Borromean windows of AAABB and its parts, in Gaussian wells

Particles move in the three-dimensional continuum at zero total momentum, with H = Σkᵢpᵢ² + gΣxᵢⱼ v(rᵢⱼ), p = −i∇ and v(r) = −exp(−r²). Here k = ħ²/2m is 1 for A and 1/10 for B, and x is 0 for AA, 1 for AB and 0.15 for BB. Like particles are bosons. For AAB, ABB, AAAB, AABB and AAABB, numbered as written, bound the critical g above which H has negative spectrum. Which can be bound while none of their parts is?

Bounds are rounded outwards (lower ones down, upper ones up), which can only narrow a proved window. The table's ratios come from the printed bounds, and are also rounded outwards.

Counting nodes at zero energy shows that p² + gv first binds at g₀ ∈ [2.684, 2.6841]. So a pair binds at g₀(kᵢ + kⱼ)/x, which is in [2.952, 2.953] for AB and [3.578, 3.579] for BB.
If the kinetic energy T is at least Σaᵢⱼpᵢⱼ², with each pᵢⱼ conjugate to rᵢⱼ, then H ≥ 0 for g ≤ g₀ min(a/x). The naive shares (kᵢ + kⱼ)/(number of bodies − 1) drop each pair's overall motion, and Hall and Post's (kᵢ + kⱼ)(mᵢ + mⱼ)/Σm do not. Better still, take a simplex with squared edges Dᵢⱼ, put (Dⱼₗ − Dᵢₗ)/2Dᵢⱼ of each spectator's pₗ into pᵢⱼ, match T whenever pᵢ = −pⱼ and the rest vanish, and tune D until a is nearly proportional to x. Shares and their equations are exact rationals, used unrounded, and decimals of a/x are rounded down. In the other direction, a trial state has negative energy above g = ⟨T⟩/⟨−Σxv⟩.

AAB. For AB, the naive a/x = 11/20 gives 1.476, and Hall and Post's 1.008 gives 2.705. Edges D₁₂ = 61 and D₁₃ = 32 give p₁₂ = (p₁ − p₂)/2 and p₁₃ = (p₁ − p₃)/2 − (29/64)p₂. Matching needs
a₁₂ + 1.8169 a₁₃ ≈ 2
(1/4) a₁₂ + 1.0022 a₁₃ ≈ 1.1
so T ≈ 0.01060 p₁₂² + 1.095 (p₁₃² + p₂₃²). Now a/x ≥ 1.094, and nothing binds up to 2.936. A Gaussian with ⟨r²⟩ ≈ (5.73, 3.00) has ⟨T⟩ ≤ 1.647 and ⟨Σxv⟩ ≤ −0.3848, so its energy is negative from g = 4.281.

ABB. For AB and BB, the naive a/x = (11/20, 2/3) gives 1.476, and Hall and Post's (0.5761, 1.269) gives 1.546. Edges D₁₂ = 21 and D₂₃ = 11 give p₁₂ = (p₁ − p₂)/2 − (5/21)p₃ and p₂₃ = (p₂ − p₃)/2. Matching needs
1.5448 a₁₂ + (1/4) a₂₃ ≈ 1.1
0.1372 a₁₂ + a₂₃ ≈ 0.2
so T ≈ 0.6951 (p₁₂² + p₁₃²) + 0.1046 p₂₃². Now a/x ≥ (0.6951, 0.6975), and nothing binds up to 1.865. A Gaussian with ⟨r²⟩ ≈ (3.21, 1.83) has ⟨T⟩ ≤ 1.105 and ⟨Σxv⟩ ≤ −0.4050, so its energy is negative from g = 2.729.

AAAB. For AB, the naive a/x = 11/30 gives 0.984, and Hall and Post's 0.9307 gives 2.497. Edges D₁₂ = 63 and D₁₄ = 33 give p₁₂ = (p₁ − p₂)/2 and p₁₄ = (p₁ − p₄)/2 − (5/11)(p₂ + p₃). Matching needs
(3/2) a₁₂ + (441/242) a₁₄ = 2
(1/2) a₁₂ + (243/242) a₁₄ = 11/10
so T = (1/160) (p₁₂² + p₁₃² + p₂₃²) + (1573/1440) (p₁₄² + p₂₄² + p₃₄²). Now a/x ≥ 1.092, and nothing binds up to 2.930. A Gaussian with ⟨r²⟩ ≈ (5.73, 3.00) has ⟨T⟩ ≤ 2.466 and ⟨Σxv⟩ ≤ −0.5773, so its energy is negative from g = 4.272.

AABB. For AB and BB, the naive a/x = (11/30, 4/9) gives 0.984, and Hall and Post's (11/20, 40/33) gives 1.476. Edges D₁₂ = 137, D₁₃ = 78 and D₃₄ = 31 give p₁₂ = (p₁ − p₂)/2, p₁₃ = (p₁ − p₃)/2 − (59/156)p₂ − (47/156)p₄ and p₃₄ = (p₃ − p₄)/2. Matching needs
a₁₂ + 3.0850 a₁₃ ≈ 2
(1/4) a₁₂ + 1.6628 a₁₃ + (1/4) a₃₄ ≈ 1.1
0.1580 a₁₃ + a₃₄ ≈ 0.2
so T ≈ 0.008690 p₁₂² + 0.6455 (p₁₃² + p₁₄² + p₂₃² + p₂₄²) + 0.09804 p₃₄². Now a/x ≥ (0.6454, 0.6536), and nothing binds up to 1.732. A Gaussian with ⟨r²⟩ ≈ (5.53, 3.19, 1.43) has ⟨T⟩ ≤ 1.982 and ⟨Σxv⟩ ≤ −0.7784, so its energy is negative from g = 2.547.

AAABB. For AB and BB, the naive a/x = (11/40, 1/3) gives 0.738, and Hall and Post's (0.5260, 1.159) gives 1.411. Edges D₁₂ = 186, D₁₄ = 104 and D₄₅ = 35 give p₁₂ = (p₁ − p₂)/2, p₁₄ = (p₁ − p₄)/2 − (41/104)(p₂ + p₃) − (69/208)p₅ and p₄₅ = (p₄ − p₅)/2. Matching needs
(3/2) a₁₂ + 3.1986 a₁₄ ≈ 2
(1/2) a₁₂ + 1.7220 a₁₄ + (1/4) a₄₅ ≈ 1.1
0.1699 a₁₄ + a₄₅ ≈ 0.2
so T ≈ 0.0004975 (p₁₂² + p₁₃² + p₂₃²) + 0.6250 (p₁₄² + p₁₅² + p₂₄² + p₂₅² + p₃₄² + p₃₅²) + 0.09381 p₄₅². Now a/x ≥ (0.6250, 0.6254), and nothing binds up to 1.677. A Gaussian with ⟨r²⟩ ≈ (5.59, 3.17, 1.23) has ⟨T⟩ ≤ 2.840 and ⟨Σxv⟩ ≤ −1.153, so its energy is negative from g = 2.464.

Sums of correlated Gaussians (their number and time in brackets) give upper bounds. A cluster also has negative spectrum once any part of it does, which gives the better upper bound 2.953 for AAB (from AB) and 2.953 for AAAB (from AB). The last column is the critical g relative to the g at which one of the cluster's pairs first binds, so it is at most 1.
cluster | critical g ≥ | ≤, small basis | ≤, large basis | ratio
AAB | 2.936 | 2.957 (8, 0.1 s) | 2.954 (32, 1.2 s) | [0.994, 1.000]
ABB | 1.865 | 2.231 (8, 0.1 s) | 2.225 (32, 1.2 s) | [0.631, 0.754]
AAAB | 2.930 | 2.969 (6, 0.3 s) | 2.956 (28, 2.6 s) | [0.992, 1.000]
AABB | 1.732 | 2.089 (10, 0.4 s) | 2.083 (48, 7.6 s) | [0.586, 0.706]
AAABB | 1.677 | 2.023 (6, 0.8 s) | 2.009 (28, 18 s) | [0.567, 0.681]
For AAB no window below the pair's 2.952 is proved. ABB is bound with no bound part for 2.225 < g ≤ 2.952. For AAAB no window below the pair's 2.952 is proved. AABB has negative spectrum before any pair does, but ABB is only excluded up to 1.865, so which of them binds first is undecided. AAABB has negative spectrum before any pair does, but AABB is only excluded up to 1.732, so which of them binds first is undecided.